Ranking 4 shapes of H₆⁵⁺

Shape I: Sites 1–6 are fixed at (0,0,1), (1,0,0), (2,0,1), (2,1,0), (3,1,1) and (4,1,0), in units of 2.8/√2.
Shape II: Sites 1–6 are fixed at (0,1,0), (0,1,2), (1,0,0), (1,0,2), (1,1,1) and (2,2,1), in units of 2.8/√2.
Shape III: Sites 1–6 are fixed at (0,1,0), (1,0,0), (1,2,0), (2,0,1), (2,2,1) and (3,1,1), in units of 2.8/√2.
Shape IV: Sites 1–6 are fixed at (0,1,1), (1,0,1), (2,0,0), (2,1,1), (3,0,1) and (4,1,1), in units of 2.8/√2.
Each site holds a proton. An electron in ℝ³ has H = −½Δ − Σ Zᵢ/rᵢ in atomic units, Zᵢ being the 6 charges and rᵢ its distances to them. How do I, II, III and IV rank by the ground energy E, and by E + U with the nuclear repulsion U?

Bounds are rounded outwards (lower ones down, upper ones up). Differences and the percentage come from the printed bounds.

First, each one's point group, its repulsion, and the upper bound from an atomic orbital exp(−Zᵢrᵢ) on the best site:
I (Ci): U = 7/2.8 + 2/√15.68 + 3/√23.52 + 2/√39.2 + 1/8.4 is in [4.0621, 4.0622]. Site 3 feels the potential 3/2.8 + 1/3.96 + 1/4.85 ≈ 1.53, and gives E ≤ −2.01.
II (C₂v): U = 7/2.8 + 2/√15.68 + 6/√23.52 is in [4.2422, 4.2423]. Site 5 feels the potential 5/2.8 ≈ 1.79, and gives E ≤ −2.26.
III (C₂h): U = 6/2.8 + 2/√15.68 + 6/√23.52 + 1/√39.2 is in [4.0448, 4.0449]. Site 2 feels the potential 2/2.8 + 1/3.96 + 2/4.85 ≈ 1.38, and gives E ≤ −1.86.
IV (Cs): U = 7/2.8 + 3/√15.68 + 2/√23.52 + 2/√39.2 + 1/√62.72 is in [4.1157, 4.1158]. Site 4 feels the potential 3/2.8 + 2/3.96 ≈ 1.58, and gives E ≤ −2.06.

By Lieb's monotonicity theorem, E can't fall if none of the 15 distances shrinks. No matching of equal nuclei does that for any two of I, II, III and IV.

Write E = −k²/2. Relative to −½Δ + k²/2, each k/rᵢ has the eigenvalue 1/n on the nth shell of Sturmians (hydrogen orbitals with exponent k) about its site. Raising these to 1/(N+1) past shell N can only strengthen the attraction, and dropping them only weaken it, so finite matrices enclose E (Birman–Schwinger). The table has these enclosures, and how many of the 6 pairs they order.
N | I | II | III | IV | by E | by E+U | time
2 | [−3.59, −1.24] | [−3.59, −1.27] | [−3.58, −1.14] | [−3.59, −1.27] | 0 | 0 | 0.1 s
4 | [−2.39, −1.86] | [−2.42, −2.02] | [−2.28, −1.80] | [−2.41, −1.91] | 0 | 0 | 0.1 s
6 | [−2.26, −2.13] | [−2.343, −2.290] | [−2.128, −2.034] | [−2.29, −2.16] | 4 | 0 | 0.3 s
8 | [−2.233, −2.198] | [−2.330, −2.306] | [−2.107, −2.074] | [−2.264, −2.232] | 5 | 5 | 0.8 s
10 | [−2.227, −2.209] | [−2.325, −2.313] | [−2.101, −2.083] | [−2.258, −2.242] | 6 | 6 | 2.7 s

With the best bounds above, the differences in E are IV − II in [0.055, 0.083], I − IV in [0.015, 0.049] and III − I in [0.108, 0.144]. So II < IV < I < III. The widest enclosure is 8.5% of the least difference between II and III, 0.212. The differences in E + U are IV − I in [0.004, 0.039], II − IV in [0.043, 0.072] and III − II in [0.014, 0.045]. So I < IV < II < III. I beats III, II beats III and IV beats III in spite of more repulsion.